Testing seven moments of four fermion modes

The c are fermion operators, and n = c†c. Does any state have these means?
  (a) ⟨n₁⟩ = 1, ⟨n₂⟩ = 0.55, ⟨n₃⟩ = 0.7, ⟨n₂n₃⟩ = 0.35, ⟨n₂n₄⟩ = 0.35, ⟨n₃n₄⟩ = 0.3, ⟨n₁c†₂c₃⟩ = −0.35
  (b) ⟨n₁⟩ = 0.88, ⟨n₂⟩ = 0.24, ⟨n₃⟩ = 0.44, ⟨n₂n₃⟩ = 0.04, ⟨n₂n₄⟩ = 0.04, ⟨n₃n₄⟩ = 0.04, ⟨n₁c†₂c₃⟩ = −0.24
  (c) ⟨n₁⟩ = 0.42, ⟨n₂⟩ = 0.28, ⟨n₃⟩ = 0.58, ⟨n₂n₃⟩ = 0.18, ⟨n₂n₄⟩ = 0.08, ⟨n₃n₄⟩ = 0.32, ⟨n₁c†₂c₃⟩ = 0.04
  (d) ⟨n₁⟩ = 0.9, ⟨n₂⟩ = 0.3, ⟨n₃⟩ = 0.4, ⟨n₂n₃⟩ = 0.2, ⟨n₂n₄⟩ = 0, ⟨n₃n₄⟩ = 0.1, ⟨n₁c†₂c₃⟩ = 0.3

(a) For A = x₁·n₁c₄ + x₂·c†₂c₄c₃ + x₃·c†₃c₄c₂ with real x, every state has ⟨A†A + AA†⟩ = xᵀMx ≥ 0 (the T2 condition). Here Mᵢⱼ is the real part of ⟨Oᵢ†Oⱼ + OⱼOᵢ†⟩, for the operators O in A. The given means are real, so the adjoint of each operator has the same mean:
  M₁₁ = ⟨n₁⟩; M₁₂ = −⟨n₁c†₂c₃⟩; M₁₃ = −⟨n₁c†₂c₃⟩
  M₂₂ = ⟨n₂⟩ − ⟨n₂n₃⟩ − ⟨n₂n₄⟩ + ⟨n₃n₄⟩; M₂₃ = 0
  M₃₃ = ⟨n₃⟩ − ⟨n₂n₃⟩ + ⟨n₂n₄⟩ − ⟨n₃n₄⟩
With the given numbers, M = [[1, 0.35, 0.35], [0.35, 0.15, 0], [0.35, 0, 0.4]]. No principal 2 × 2 minor is negative. Completing squares,
  20xᵀMx = (1/3)(7x₁ + 3x₂)² + (1/8)(7x₁ + 8x₃)² − (59/24)x₁².

The squared forms are independent, so a negative coefficient makes xᵀMx negative for some x, and no state has these means. For example, A = n₁c₄ − 2c†₂c₄c₃ − c†₃c₄c₂ demands ⟨n₁⟩ + 4⟨n₂⟩ + ⟨n₃⟩ − 5⟨n₂n₃⟩ − 3⟨n₂n₄⟩ + 3⟨n₃n₄⟩ + 6⟨n₁c†₂c₃⟩ ≥ 0, but 1 + 4·0.55 + 0.7 − 5·0.35 − 3·0.35 + 3·0.3 + 6·(−0.35) = −0.1.

(b) With the given numbers, M = [[0.88, 0.24, 0.24], [0.24, 0.2, 0], [0.24, 0, 0.4]]. Completing squares,
  25xᵀMx = (1/5)(6x₁ + 5x₂)² + (2/5)(3x₁ + 5x₃)² + (56/5)x₁².

No square has a negative coefficient, which proves nothing by itself. But the means are those of −2|1100⟩ + 3|1010⟩ + 3|1001⟩ + |0110⟩ − |0101⟩ − |0011⟩ (created in the order of the modes), of squared norm 25.

(c) With the given numbers, M = [[0.42, −0.04, −0.04], [−0.04, 0.34, 0], [−0.04, 0, 0.16]]. Completing squares,
  50xᵀMx = (1/2)(−x₁ + 4x₃)² + (1/17)(−2x₁ + 17x₂)² + (689/34)x₁².

The means pass, and are those of |1100⟩ + 2|1010⟩ + 4|1001⟩ + 3|0110⟩ − 2|0101⟩ + 4|0011⟩, of squared norm 50.

(d) With the given numbers, M = [[0.9, −0.3, −0.3], [−0.3, 0.2, 0], [−0.3, 0, 0.1]]. Completing squares,
  10xᵀMx = (−3x₁ + x₃)² + (1/2)(−3x₁ + 2x₂)² − (9/2)x₁².

No state has these means: A = n₁c₄ + c†₂c₄c₃ + 2c†₃c₄c₂ demands ⟨n₁⟩ + ⟨n₂⟩ + 4⟨n₃⟩ − 5⟨n₂n₃⟩ + 3⟨n₂n₄⟩ − 3⟨n₃n₄⟩ − 6⟨n₁c†₂c₃⟩ ≥ 0, but 0.9 + 0.3 + 4·0.4 − 5·0.2 − 3·0.1 − 6·0.3 = −0.3.